Forces and potentials from energy bounds for ¹A′ and ³A′ in LiHeH⁴⁺ (triangle with sides R and 3R/2 at 90°, R = 1.25 bohr)

Two electrons move in the continuum around fixed nuclei: He is a distance R from Li and H is 3R/2 from it, at an angle of 90°, where R = 1.25. In atomic units Ĥ = h₁ + h₂ + 1/r₁₂, with h = −∇²/2 − 2/r_He − 3/r_Li − 1/r_H. Energies omit the nuclear repulsion, 6/1.25 + 3/1.875 + 2/2.253 ≈ 7.288. The point group is Cs, with He at (0.89, 0, 0), Li at (−0.28, −0.44, 0) and H at (−0.94, 1.32, 0). In each of the sectors ¹A′ (totally symmetric) and ³A′, the levels are E₀ ≤ E₁ ≤ …, with each multiplet counted once. What does an enclosure of E₀ prove about the exact state?

Bounds are rounded outwards (lower ones and ρ down, upper ones up), and the factor 2λ + 2c − s is rounded up. Relative widths come from the printed numbers.

Certified lower bounds on the levels of h include −6.712 (1a′), −4.487 (2a′), −3.176 (3a′) and −2.541 (4a′). Their sums bound the levels of Ĥ, as the repulsion is positive. Bazley's projection, 1/r₁₂ ≥ (Q r₁₂ Q)⁻¹ with Q spanned by the pairs of 21 orbitals, restores part of it:

sector | some low configurations without repulsion | Bazley's E₀ ≥ | Bazley's E₁ ≥
¹A′ | (1a′)² −13.424, 1a′ 2a′ −11.199, 1a′ 3a′ −9.888 | −11.924 | −10.173
³A′ | 1a′ 2a′ −11.199, 1a′ 3a′ −9.888, 1a′ 4a′ −9.253 | −10.427 | −9.213

A normalized ψ of K correlated Gaussians has λ = ⟨Ĥ⟩ and r = (Ĥ − λ)ψ. Even with half its kinetic energy, h is certified to stay above −12.1. So with T the electrons' kinetic energy and any s > 0, Ĥ + c ≥ (T + s)/2 for c = 24.2 + s/2. Given ρ ≤ E₁ and μ ≥ ⟨r|(Ĥ + c)⁻¹|r⟩, the weighted Temple inequality bounds λ − E₀ by ε = μ(ρ + c)/(ρ − λ). Where Bazley's bound on E₀ is closer, ε is the distance to that. The part χ of ψ orthogonal to the exact state lies above ρ and has ⟨χ|Ĥ − E₀|χ⟩ ≤ ε, so ‖χ‖² ≤ b = ε/(ρ − λ) and ⟨χ|T|χ⟩ ≤ τ = 2ε + (2λ + 2c − s)b. By hydrogen's inequality ⟨χ|1/r|χ⟩ ≤ ‖χ‖‖∇χ‖, its 1/r₁₂ is at most √(bτ), and its Σ1/r over both electrons twice that. For an operator A ≥ 0, √⟨A⟩ obeys the triangle inequality, so the exact mean lies between the two values (√⟨ψ|A|ψ⟩ ± √⟨χ|A|χ⟩)², once the larger is divided by 1 − b. Each step is rounded outwards, with μ covering the rounding of λ, and each ± has one more unit in its last digit for the rounding of the root before it.

¹A′ has ρ = −10.173, s = 5 and c = 26.7. Some smaller bases give:

K | λ | μ | ε | b | τ | √(T in ψ) ± √τ | exact T
32 | −11.8018 | 0.00272 | 0.0276 | 0.0170 | 0.477 | 2.637 ± 0.692 | [3.7, 11.3]
64 | −11.80285 | 0.000367 | 0.00373 | 0.00229 | 0.0643 | 2.637 ± 0.255 | [5.6, 8.4]
128 | −11.802982 | 3.53×10⁻⁵ | 0.000358 | 0.000220 | 0.00618 | 2.6371 ± 0.0788 | [6.54, 7.38]

At K = 256 (45 s), λ = −11.8029934 and μ = 3.88×10⁻⁶. Rounding up, ε = 0.0000394, b = 0.0000394/1.6299934 = 2.42×10⁻⁵, τ = 2·0.0000394 + 24.80·2.42×10⁻⁵ = 0.000679 and √(bτ) = 0.000129.

A | mean in ψ | its root ± √(bound in χ) | exact mean | relative width
T | 6.95422 | 2.6371 ± 0.0262 | [6.81, 7.10] | 4.2%
1/r₁₂ | 1.43882 | 1.1995 ± 0.0115 | [1.411, 1.467] | 3.9%
Σ1/r_He | 2.03192 | 1.4255 ± 0.0162 | [1.986, 2.079] | 4.6%
Σ1/r_Li | 5.02316 | 2.2412 ± 0.0162 | [4.95, 5.10] | 3.0%
Σ1/r_H | 1.06270 | 1.0309 ± 0.0162 | [1.029, 1.097] | 6.4%

³A′ has ρ = −9.213, s = 5 and c = 26.7. Some smaller bases give:

K | λ | μ | ε | b | τ | √(T in ψ) ± √τ | exact T
32 | −10.4108 | 0.00283 | 0.0162 | 0.0136 | 0.408 | 2.729 ± 0.640 | [4.3, 11.6]
64 | −10.41190 | 0.000362 | 0.00529 | 0.00442 | 0.133 | 2.729 ± 0.366 | [5.5, 9.7]
128 | −10.412039 | 4.66×10⁻⁵ | 0.000680 | 0.000568 | 0.0171 | 2.729 ± 0.132 | [6.7, 8.2]

At K = 256 (44 s), λ = −10.4120555 and μ = 6.86×10⁻⁶. Rounding up, ε = 0.0001001, b = 0.0001001/1.1990555 = 8.35×10⁻⁵, τ = 2·0.0001001 + 27.58·8.35×10⁻⁵ = 0.00251 and √(bτ) = 0.000458.

A | mean in ψ | its root ± √(bound in χ) | exact mean | relative width
T | 7.44929 | 2.7293 ± 0.0502 | [7.17, 7.73] | 7.5%
1/r₁₂ | 0.76381 | 0.8740 ± 0.0216 | [0.726, 0.803] | 10%
Σ1/r_He | 2.97576 | 1.7250 ± 0.0304 | [2.87, 3.09] | 7.4%
Σ1/r_Li | 3.89447 | 1.9734 ± 0.0304 | [3.77, 4.02] | 6.4%
Σ1/r_H | 0.99022 | 0.9951 ± 0.0304 | [0.93, 1.06] | 13%

The total energy E is E₀ ∈ [λ − ε, λ] plus the centres' own [7.2875, 7.2876]. The virial theorem gives the force on a uniform stretch, −R dE/dR = E + ⟨T⟩:

state | E | E + ⟨T⟩ | dE/dR | the frame tends to
¹A′ | [−4.5156, −4.5153] | [2.2944, 2.5847] | [−2.07, −1.83] | expand
³A′ | [−3.1247, −3.1244] | [4.0453, 4.6056] | [−3.69, −3.23] | expand

The exact means are ordered (with overlapping ones in braces) as follows.
T: ¹A′ < ³A′
1/r₁₂: ³A′ < ¹A′
Σ1/r_He: ¹A′ < ³A′
Σ1/r_Li: ³A′ < ¹A′
Σ1/r_H: {³A′, ¹A′}